Bounds on the spin states of a square of two-orbital ions with nine electrons

The cluster has eight orbitals and nine electrons, with model parameters in eV:
- ions A, B, C and D: orbitals a and b at ε = 0; U = 3, J = 0.7
Each atom has Σ εᵢnᵢ + U Σ nᵢ↑nᵢ↓, plus Kanamori's (U − 5J/2)nᵢnⱼ − 2J Sᵢ·Sⱼ + J(c†ᵢ↑c†ᵢ↓cⱼ↓cⱼ↑ + h.c.) for each pair of its orbitals. The hopping −t Σσ (c†ᵢσ cⱼσ + h.c.) has t = 1 for A(a)–B(a), B(a)–C(a), C(a)–D(a) and A(a)–D(a); t = 0.5 for A(b)–B(b), B(b)–C(b), C(b)–D(b) and A(b)–D(b).

E(S) is this finite model's lowest energy with total spin S, measured from 8.2 eV, the rounded minimum without hopping. Which spin is lowest, and how much of the Hilbert space does a proof need?

Bounds are rounded outwards (lower ones down, upper ones up, after a tiny safety margin that can shift even round values). Unless stated otherwise, differences and percentages come from the printed numbers.

Write n(s) for an atom with n electrons and spin s. The atomic multiplets used below are
- A, B, C and D: 1(1/2) at 0; 2(1) at 0.9; 2(0) at 2.3 and 3.7; 3(1/2) at 5.5; 4(0) at 11

Sort the states of spin S into classes by the multiplet on each atom, merging classes that differ by a symmetry of the bond pattern. If a state's parts have lengths xₖ, then ⟨H⟩ ≥ Σ fₖxₖ² − 2Σ τₖₗxₖxₗ, where fₖ is class k's atomic energy and τₖₗ, for l < k, is the norm of the hopping between two classes. So this comparison matrix's lowest eigenvalue bounds E(S) from below. H also conserves the parity of the electron count in each of {A(a), B(a), C(a), D(a)} and {A(b), B(b), C(b), D(b)}, so each parity sector can have its own matrix, and E(S) is at least the least of their bounds. Numerically a lowest state lies in (odd, even) for S = 1/2 and 7/2. There the matrix has 53 classes for S = 1/2 and one class for S = 7/2, of which the table lists the main ones. Hopping within a class lowers f by the amount shown.

class | A B C D | f | τ to earlier rows, S = 1/2 | τ to earlier rows, S = 7/2 | x² at the bound, S = 1/2 | true weight
1 | 3(1/2) 2(1) 2(1) 2(1) | 0 | 1.41 within | 2.00 within | 0.097 | 0.571
2 | 3(1/2) 2(1) 2(0) 2(1) | 1.4 | – | no such state | 0.033 | 0.001
3 | 3(1/2) 2(1) 2(1) 2(0) | 1.4 | 1.25 to 1, 1.22 to 2, 0.750 within | no such state | 0.099 | 0.104
4 | 3(1/2) 2(1) 2(0) 2(0) | 2.8 | 0.968 to 3, 0.500 within | no such state | 0.046 | 0.026
5 | 3(1/2) 2(1) 2(1) 2(0) | 2.8 | 0.559 to 1, 0.559 to 3, 0.500 within | no such state | 0.033 | 0.020
6 | 3(1/2) 2(1) 3(1/2) 1(1/2) | 3.7 | 2.37 to 1, 1.37 to 2, 1.12 to 3, 1.30 to 4, 0.866 to 5 | no such state | 0.103 | 0.116
7 | 3(1/2) 3(1/2) 2(1) 1(1/2) | 3.7 | 1.77 to 1, 1.12 to 2, 0.791 to 3, 1.06 to 4, 0.791 to 5, 1.22 to 6, 1.00 within | no such state | 0.146 | 0.086
8 | 3(1/2) 2(1) 2(0) 2(0) | 5.5 + 0.9 + 2.3 + 3.7 − 8.2 = 4.2 | 0.866 to 3, 0.968 to 6, 0.791 to 7 | no such state | 0.020 | 0.002
9 | 3(1/2) 2(1) 2(0) 2(0) | 5.5 + 0.9 + 3.7 + 2.3 − 8.2 = 4.2 | 0.968 to 5, 0.968 to 6, 0.791 to 7, 0.500 to 8 | no such state | 0.019 | 0.001
10 | 4(0) 2(1) 2(1) 1(1/2) | 4.6 | 0.791 to 1, 0.791 to 3, 0.707 to 5, 1.12 to 7 | no such state | 0.017 | 0.022
11 | 3(1/2) 2(0) 3(1/2) 1(1/2) | 5.1 | 1.76 to 3, 0.968 to 4, 1.37 to 7, 0.935 to 9 | no such state | 0.050 | 0.005
12 | 3(1/2) 3(1/2) 2(0) 1(1/2) | 5.1 | 1.37 to 3, 0.791 to 4, 1.37 to 6, 0.968 to 7, 0.791 to 9, 1.06 to 11, 0.750 within | no such state | 0.074 | 0.019
13 | 3(1/2) 2(0) 3(1/2) 1(1/2) | 6.5 | 1.46 to 5, 1.22 to 7, 0.968 to 8, 0.791 to 12 | no such state | 0.020 | 0.001
14 | 3(1/2) 3(1/2) 2(0) 1(1/2) | 6.5 | 1.37 to 5, 1.22 to 6, 0.866 to 7, 0.791 to 8, 0.791 to 11, 0.559 to 12, 0.707 to 13, 0.500 within | no such state | 0.033 | 0.004
the rest | … | … | … | … | 0.210 | 0.022

With their entries unrounded, the whole matrices' lowest eigenvalues are at least −7.941 and −2.001. Next, keep all states below a cut in f. Alone they give an upper bound. Keeping their coupling to the rest, whose own block is replaced by floors from its comparison matrix, gives a lower bound. For S = 1/2 the cuts keep 32, 272, 1272 and 2160 of 2352 states. The last row is a verified diagonalization, and the others took 42 s in all.

method | E(1/2) | E(3/2) | E(5/2) | E(7/2)
classes by charge alone | ≥ −5.503 | ≥ −5.281 | ≥ −4.085 | ≥ −2.001
classes by multiplet | ≥ −8.246 | ≥ −7.631 | ≥ −5.095 | ≥ −2.001
classes by multiplet and parity | ≥ −7.941 | ≥ −7.285 | ≥ −4.630 | ≥ −2.001
cut at 1 eV | [−7.941, −1.414] | [−7.285, −1.618] | [−4.264, −1.802] | [−2.001, −1.999]
cut at 3 eV | [−7.001, −1.687] | [−5.755, −1.826] | [−3.207, −1.915] | [−2.001, −1.999]
cut at 6 eV | [−3.586, −3.108] | [−3.155, −2.918] | [−2.856, −2.855] | [−2.001, −1.999]
cut at 10 eV | [−3.289, −3.282] | [−3.079, −3.078] | [−2.856, −2.855] | [−2.001, −1.999]
all states | [−3.2879, −3.2878] | [−3.0785, −3.0784] | [−2.8556, −2.8555] | [−2.0001, −1.9999]

For S = 1/2 the multiplet bound in the sector shown misses the last row's upper end by 4.6532 eV, or 142% of |E(1/2)|, which measures the gain from hopping. Making the true state's couplings between classes all negative accounts for 1% of the unrounded slack; that part is interference around loops of classes. Finer classes needn't help: for S = 1/2, 3/2 and 5/2, splitting the charge classes by multiplet lowers the bound. The ground state is a doublet, and the quartet is 209.3 to 209.5 meV higher. Given its upper bound, the rows down to the cut at 6 eV already exclude the other spins shown.

With every hopping scaled, the bound by multiplet and parity and a numerical eigenvector give these brackets.

factor | E(1/2) | E(3/2) | E(5/2) | E(7/2) | width/|E(1/2)|
0.25 | [−0.669, −0.448] | [−0.697, −0.489] | [−0.652, −0.498] | [−0.50001, −0.49999] | 49%
0.5 | [−2.441, −1.190] | [−2.354, −1.155] | [−1.743, −1.091] | [−1.00001, −0.99999] | 105%
1.5 | [−13.959, −5.811] | [−12.644, −5.549] | [−7.794, −5.138] | [−3.00001, −2.99999] | 140%
2 | [−20.102, −8.524] | [−18.100, −8.261] | [−11.033, −7.530] | [−4.00001, −3.99999] | 136%